Heat-bath dynamics of an Ising chain with second-neighbour coupling

Each site of an infinite chain has a spin + or −. A configuration's weight has a factor 1/2 for each pair of equal neighbours and 1/3 for each equal pair at distance 2. At rate 1 each site is redrawn given all the others. Bound the generator's gap Δ in equilibrium.

All bounds are rounded outwards (lower ones down, upper ones up), and net rates are rounded down. The percentage width comes from the printed bounds, as does the percentage after “at least”, which is rounded down.

Minus the generator is H = Σhᵢ, with projectors hᵢ = 1 − (conditional average over site i). In each context, with a dot for that site, the odds of +:− are
1:36 in ++·++
1:4 in ++·+− −+·++
1:9 in ++·−+ +−·++
1:1 in ++·−− +−·+− −+·−+ −−·++
4:9 in +−·−+
4:1 in +−·−− −−·−+
9:4 in −+·+−
9:1 in −+·−− −−·+−
36:1 in −−·−−

Path coupling gives Δ ≥ κ if a one-site difference between two copies always heals faster, by κ, than it spreads. It spreads to a neighbour at the difference of that neighbour's two flip rates. The worst contexts, one for each net rate:
context | healing rate | spreading rates at offsets −2,−1,1,2 | net
+−−−·−−−+ | 1 | 32/65, 27/370, 27/370, 32/65 | −0.131
++−−·++−+ | 1 | 2/5, 27/130, 27/130, 2/5 | −14/65
++++·−+−+ | 1 | 32/185, 3/10, 3/10, 32/65 | −0.266
+++−·−+++ | 1 | 2/5, 3/10, 3/10, 2/5 | −2/5
+−+−·+++− | 1 | 32/65, 3/10, 3/10, 32/65 | −38/65
So it fails.

H² is H plus anticommutators, and only nearby ones can be negative. They obey {hᵢ,hⱼ} ≥ −c(hᵢ + hⱼ), with c the largest canonical correlation below 1 between the two sites, given the rest. The leading cases at each distance, one for each nonzero value:
context | joint weights | c²
++··++ | [[1,36], [36,324]] | 972²/(37·360·37·360) = 0.00533
++··+− | [[1,4], [36,36]] | 108²/(5·72·37·40) = 81/3700
++··−+ | [[1,9], [4,9]] | 27²/(10·13·5·18) = 81/1300
++··−− | [[1,1], [4,1]] | 3²/(2·5·5·2) = 9/100
+−··+− | [[9,4], [81,9]] | 243²/(13·90·90·13) = 0.0431
++·+·++ | [[1,36], [36,144]] | 1152²/(37·180·37·180) = 1024/34225
++·+·+− | [[1,4], [36,16]] | 128²/(5·52·37·20) = 1024/12025
++·+·−+ | [[1,9], [36,36]] | 288²/(10·72·37·45) = 64/925
++·−·++ | [[1,9], [9,9]] | 72²/(10·18·10·18) = 4/25
++·−·−+ | [[4,9], [36,9]] | 288²/(13·45·40·18) = 64/325
+−·−·−+ | [[16,36], [36,9]] | 1152²/(52·45·52·45) = 1024/4225
So c ≤ 0.3 and 32/65 at distances 1 and 2: H² ≥ (1 − 2Σc)H has coefficient −38/65 and fails.

The transfer matrix on ++, +−, −+, −− is [[1,6,0,0], [0,0,2,3], [3,2,0,0], [0,0,6,1]]/6. From (18x² + 3x + 8)(18x² − 9x − 8) = 0 its top eigenvalue is (3 + √73)/12, with left vector (1, 1.591, 1.591, 1) and right (1, 0.7953, 0.7953, 1). Unrounded, these give P(+++) = 0.0382, P(++−) = 0.1825, P(+−+) = 0.0968, P(+−−) = 0.1825, P(−++) = 0.1825, P(−+−) = 0.0968, P(−−+) = 0.1825, P(−−−) = 0.0382.

Upper bounds. A test function Σₓe^(ikx)uₓ gives Δ ≤ f/S, its Dirichlet form over its variance, per site. Below, [w] is 1 where the string w occurs and 0 elsewhere. For u = spin at k = π/2, f sums probability × rate × |change|² over one direction of each move that contributes: ++(−→+)++ 0.0413 × 1/37 × 4; ++(−→+)+− 0.0219 × 1/5 × 4; ++(−→+)−+ 0.0986 × 1/10 × 4; ++(−→+)−− 0.0207 × 1/2 × 4; −+(−→+)++ 0.0219 × 1/5 × 4; −+(−→+)+− 0.0116 × 9/13 × 4; −+(−→+)−+ 0.0523 × 1/2 × 4; −+(−→+)−− 0.0110 × 9/10 × 4; +−(−→+)++ 0.0986 × 1/10 × 4; +−(−→+)+− 0.0523 × 1/2 × 4; +−(−→+)−+ 0.0261 × 4/13 × 4; +−(−→+)−− 0.00548 × 4/5 × 4; −−(−→+)++ 0.0207 × 1/2 × 4; −−(−→+)+− 0.0110 × 9/10 × 4; −−(−→+)−+ 0.00548 × 4/5 × 4; −−(−→+)−− 0.00115 × 36/37 × 4. S is the Fourier sum of the covariances at all distances, and both come from unrounded values. The best few distinct bounds from each length of string, with k the best multiple of π/2 or π/3 for each u:
u | mean | covariance at distance 0, 1, … | k | S | f | Δ ≤
spin | 0 | 1.00, −0.117, −0.460 | π/2 | 2.53 | 0.593 | 0.235
[++] | 0.221 | 0.172, −0.0105, −0.0421 | π/2 | 0.3545 | 0.1482 | 0.419
[++−] | 0.182 | 0.149, −0.0333, −0.0333 | π/2 | 0.2939 | 0.1391 | 0.474
[+−+] | 0.0968 | 0.0874, −0.00936, 0.00225 | 2π/3 | 0.12211 | 0.10673 | 0.875
[+−−+] | 0.151 | 0.128, −0.0228, −0.0228, 0.00548 | π/2 | 0.2319 | 0.1145 | 0.494
Optimizing u on 3, 4, 5, 7, 9 sites (4, 8, 16, 64, 256 parameters, 0.6 s) gives Δ ≤ 0.2078, 0.2071, 0.2064, 0.2062, 0.2062 at k = 13π/24.

Lower bounds. Let εₘ be the least nonzero level of m consecutive terms with the worst fixed boundary. Terms more than 2 apart commute, so their products are ≥ 0, and ‖h‖ ≤ 1. Squaring the block and adding its translates, as Knabe did, then gives Δ ≥ (mεₘ − 2²)/(m − 2), which no length below makes positive. A semidefinite program also finds a γ for which H² − γH splits into positive m-term pieces and positive distant products, so Δ ≥ γ.
m | largest matrix | εₘ ≥ | that boundary | unknowns in the program | γ | seconds
3 | 8 | 0.5566 | +−…+− | 96 | 0.148 | 0.08
4 | 16 | 0.4630 | +−…−+ | 448 | 0.183 | 0.1
5 | 32 | 0.4145 | +−…−+ | 1920 | 0.189 | 2
6 | 64 | 0.3479 | +−…+− | 7936 | 0.1989 | 85
7 | 128 | 0.3484 | +−…+− | – | not run | 0.1
8 | 256 | 0.2978 | +−…−+ | – | not run | 0.5

So 0.1989 ≤ Δ ≤ 0.2062, a width of 3.5% of the upper bound. The level ε₈ exceeds Δ by at least 44%.